Is there a gap in a qutrit chain with the move 01 ↔ 22?

Each site of an infinite chain has the states |0⟩, |1⟩, |2⟩, and H = Σhᵢ, where hᵢ acts on 2 consecutive sites as P₁ + (1/2)P₂, with orthogonal projectors on
P₁: 2|01⟩ + |22⟩
P₂: the span of |02⟩, |12⟩
Bound Δ, the infimum of the positive spectrum over all finite defects and domain walls between zero-energy states.

All bounds are rounded outwards (lower ones down, upper ones up). The percentage width comes from the printed bounds, as does the percentage after “at least”, which is rounded down.

The moves conserve the count 2N(1) + N(2). Up to period 3, the repeating patterns on which no term acts are 0 and 1.

Upper bounds. H maps a finite defect in such patterns only to other shapes and positions of it, and any positive level among these is at least Δ. A search of thousands of defects for low levels gave these examples:
- …000 102 000… and …000 2202 000… form a closed class, which stays in place. On it 10H = [[13,4], [4,12]]. Here the lowest level is (25 − √65)/20 ≤ 0.8469.
- …000 2 000… cannot move. On it H = 1/2.
- …000 111… and …000 22 111… form a closed class, which stays in place. On it 10H = [[8,4], [4,7]]. Here the lowest level is (15 − √65)/20 ≤ 0.346888.

On 3 sites, h₁+h₂ splits the strings on which it acts into connected classes:
001 022 (and 1 more with this spectrum): [[8,4], [4,7]]/10, characteristic polynomial 10x² − 15x + 4, eigenvalues (15 − √65)/20, (15 + √65)/20
002 (and 8 more with this spectrum): 1/2
010 220 (and 1 more with this spectrum): [[4,2], [2,1]]/5, eigenvalues 0, 1
012 201 222: [[13,0,4], [0,8,4], [4,4,4]]/10, characteristic polynomial 50x³ − 125x² + 78x − 4, eigenvalues 0.0562, 0.957, 1.49

A short certificate, checked exactly, is M = 0.1{h₁,h₂} + 0.5{h₂,h₃} + 0.4{h₃,h₄} + 0.6{h₁,h₃} + 0.4{h₂,h₄} + {h₁,h₄} + ΣᵢΣ_P aᵢ(P) g(P) Pᵢ ≥ 0, where h = Σg(P) P:
projector | g | a₁, a₂, a₃, a₄ | g − Σa
P₁ | 1 | 0.25, 0.3, 0.2, 0.12 | 0.13
P₂ | 1/2 | 0.01, 0.2, 0.15, 0.01 | 0.13
The anticommutators have total weight 1 at each distance up to 3, as in H², and farther terms commute and have products ≥ 0. So the translates of M add up to at most H² − 0.13H, and Δ ≥ 0.13.

Lower bounds. Let εₘ be the least nonzero level of m consecutive terms with open ends. Terms more than 1 apart commute, so their products are ≥ 0, and ‖h‖ ≤ 1. Squaring the block and adding its translates, as Knabe did, then gives Δ ≥ (mεₘ − 1)/(m − 1), which no length below makes positive. More flexibly, a semidefinite program makes Σᵢⱼhᵢhⱼ/(m − |i − j|) − γΣhᵢ/m + Y⊗1 − 1⊗Y ≥ 0 on the block, where Y acts on the excited states of m − 1 terms, within each class of strings that they connect. Over all translates Y cancels and only distant products are missing, so H² ≥ γH and Δ ≥ γ.
m | largest matrix | εₘ ≥ | in the class of | unknowns in Y | γ | seconds
2 | 3 | 0.0562 | 012 | 3 | fails (≈ −0.27) | 0.01
3 | 5 | 0.0562 | 0120 | 23 | 0.234 | 0.09
4 | 8 | 0.0562 | 01200 | 102 | 0.288 | 0.3
5 | 13 | 0.0562 | 012000 | 388 | 0.346887 | 1
6 | 21 | 0.0562 | 0120000 | – | not run | 0.09

What mattered at m = 5. Each version of that inequality is limited by a worst block state (uncertified), whose products at distance 0, 1, … add up to about the best γ, in units of its energy. With Y = 0 it has 36, 64, ≈0, ≈0, ≈0% of its energy on successive terms (averaged over degenerate states), whereas Y forces equal shares.
version | % of its energy in the leading parts of h | products by distance | γ
Y = 0 | P₂: 62, P₁: 38 | 0.688, −0.788, ≈0, ≈0, ≈0 | none
no products beyond distance 1 | P₂: 79, P₁: 21 | 0.605, −0.411 | 0.194
full | P₂: 81, P₁: 19 | 0.595, −0.248, ≈0, ≈0, ≈0 | 0.346887

So 0.346887 ≤ Δ ≤ 0.346888, a width of under 0.001% of the upper bound. The level ε₆ ≤ 0.0563, with 33, 67, ≈0, ≈0, ≈0, ≈0% of its energy on successive terms (averaged over its degenerate states), lies at least 83% below Δ: the ends put it inside the bulk gap.